Free energy of dense polymers with rings on the square lattice

Each edge of the infinite square lattice is empty (0) or carries a bond (1). A vertex has Boltzmann weight 3 with one bond or two bonds at a right angle; 2 with two bonds in line; and is otherwise forbidden. Bound κ = lim Z^(1/N), where Z sums these weights on a rectangle of N vertices, with the outgoing edges free. The free energy per vertex is −kT ln κ.

Bounds are rounded outwards (lower ones down, upper ones up). Gaps and percentages come from the printed numbers.

Let λₙ and μₙ be the growth factors of Z per row on an open strip and on a cylinder, with rows of n vertices. Building Z column by column instead uses a matrix S that is symmetric, because the weights are mirror symmetric. Rayleigh's principle for S, with half of a strip as trial vector, gives κ^(n−m) ≥ λₙ/λₘ for even m < n, and tr Sⁿ gives κⁿ ≤ μₙ for even n (Calkin–Wilf).

Each growth factor is the top eigenvalue of a transfer matrix T, in which a row stands for the n edges that lead to the next. Rows equivalent under spatial symmetry form one class. Entry (i, j) sums the weights of all rows of class j that can follow one of class i. Rows that are forbidden, or that nothing can follow, are left out.

With no vertices a row is one free edge, so λ₀ = 2.
Strip of 1, on 0, 1: T = [8 9; 9 2], so λ₁ = 5 + 3√10 ≈ 14.487.
Strip of 2, on 00, 01, 11: T = [34 66 45; 33 51 12; 45 24 4] has the characteristic factor x³ − 89x² − 2417x + 43563, so λ₂ ≈ 107.69.
Cylinder of 2, joined both ways round, on 00, 01, 11: T = [22 36 27; 18 27 6; 27 12 4] has the characteristic factor x³ − 53x² − 659x + 9819, so μ₂ ≈ 61.151.
Strip of 3, on 000, 001, 010, 011, 101, 111: T = [140 294 117 342 126 216; 147 156 171 264 18 54; 117 342 18 72 216 72; 171 264 36 84 54 24; 126 36 216 108 0 12; 216 108 72 48 12 8] maps (56, 40, 39, 33, 26, 27) to (44557, 31779, 30870, 26364, 20808, 21336), so 21336/27 ≤ λ₃ ≤ 20808/26. Numerically, λ₃ ≈ 795.34.
Cylinder of 3, on 000, 001, 011, 111: T = [62 189 216 108; 63 162 144 36; 72 144 72 12; 108 108 36 8] maps (58, 43, 34, 32) to (22523, 16668, 13200, 12388), so 12388/32 ≤ μ₃ ≤ 22523/58. Numerically, μ₃ ≈ 387.92.
Strip of 4, on 0000, 0001, 0010, 0011, 0101, 0110, 0111, 1001, 1011, 1111: T = [586 1182 1062 1494 864 657 1620 657 1350 1053; 591 771 1179 879 729 810 1251 144 306 270; 531 1179 747 990 864 144 450 675 1161 324; 747 879 990 1113 306 288 420 198 306 108; 432 729 864 306 1053 162 360 108 270 72; 657 1620 288 576 324 36 144 1053 648 144; 810 1251 450 420 360 72 168 270 180 48; 657 288 1350 396 216 1053 540 36 72 72; 675 306 1161 306 270 324 180 36 72 24; 1053 540 648 216 144 144 96 72 48 16] maps (55, 39, 38, 33, 25, 32, 26, 29, 22, 21) to (323596, 229632, 226071, 192243, 146574, 190080, 152769, 169011, 128205, 124911), so 192243/33 ≤ λ₄ ≤ 226071/38. Numerically, λ₄ ≈ 5885.4.
Cylinder of 4, on 0000, 0001, 0011, 0101, 0111, 1111: T = [322 1152 1548 324 1512 567; 288 972 936 378 819 162; 387 936 891 108 396 72; 162 756 216 567 324 36; 378 819 396 162 180 24; 567 648 288 72 96 16] maps (44, 30, 26, 17, 19, 18) to (133418, 91071, 78930, 51867, 58104, 55212), so 133418/44 ≤ μ₄ ≤ 55212/18. Numerically, μ₄ ≈ 3040.0.

Each eigenvalue lies between a Rayleigh quotient and the largest ratio (Tv)ᵢ/vᵢ of a positive vector (Collatz–Wielandt), and what follows uses those enclosures unrounded, or the exact values. The table skips some odd n, takes the best m, and gives the least gap so far in ln κ over the estimated entropy, Δ ≈ 0.956 per vertex.
n | m | κ ≥ | κ ≤ | gap/Δ | time
1 | 0 | 7.2434 | – | – | <0.01 s
2 | 0 | 7.3378 | 7.8199 | 6.7% | <0.01 s
3 | 2 | 7.3855 | – | 6.0% | <0.01 s
4 | 2 | 7.3926 | 7.4254 | 0.46% | <0.01 s
5 | 4 | 7.3960 | – | 0.41% | <0.01 s
6 | 4 | 7.3965 | 7.3998 | 0.047% | <0.01 s
8 | 6 | 7.39686 | 7.39725 | 0.0055% | <0.01 s
10 | 8 | 7.396889 | 7.396942 | 0.00075% | <0.01 s
12 | 10 | 7.3968912 | 7.3968992 | 0.00011% | 0.03 s
14 | 12 | 7.3968914 | 7.3968927 | 1.8×10⁻⁵% | 0.1 s
16 | 14 | 7.39689142 | 7.39689164 | 3.1×10⁻⁶% | 0.6 s

Parity matters here: λ₂/λ₁ = 7.434 exceeds κ and μ₃^(1/3) = 7.293 is below κ. In ln κ, the row n = 4 lies 0.061% of Δ below the best lower bound and 0.40% above the best upper one, whereas the naive λ₄^(1/4) = 8.759 lies 18% above the upper.

Altogether 2.001059833 ≤ ln κ ≤ 2.001059864. Averaging each vertex weight independently, like Pauling, gives κ ≈ 4 × 28/16 = 7.0000, whose logarithm lies 5.8% of Δ below the lower bound.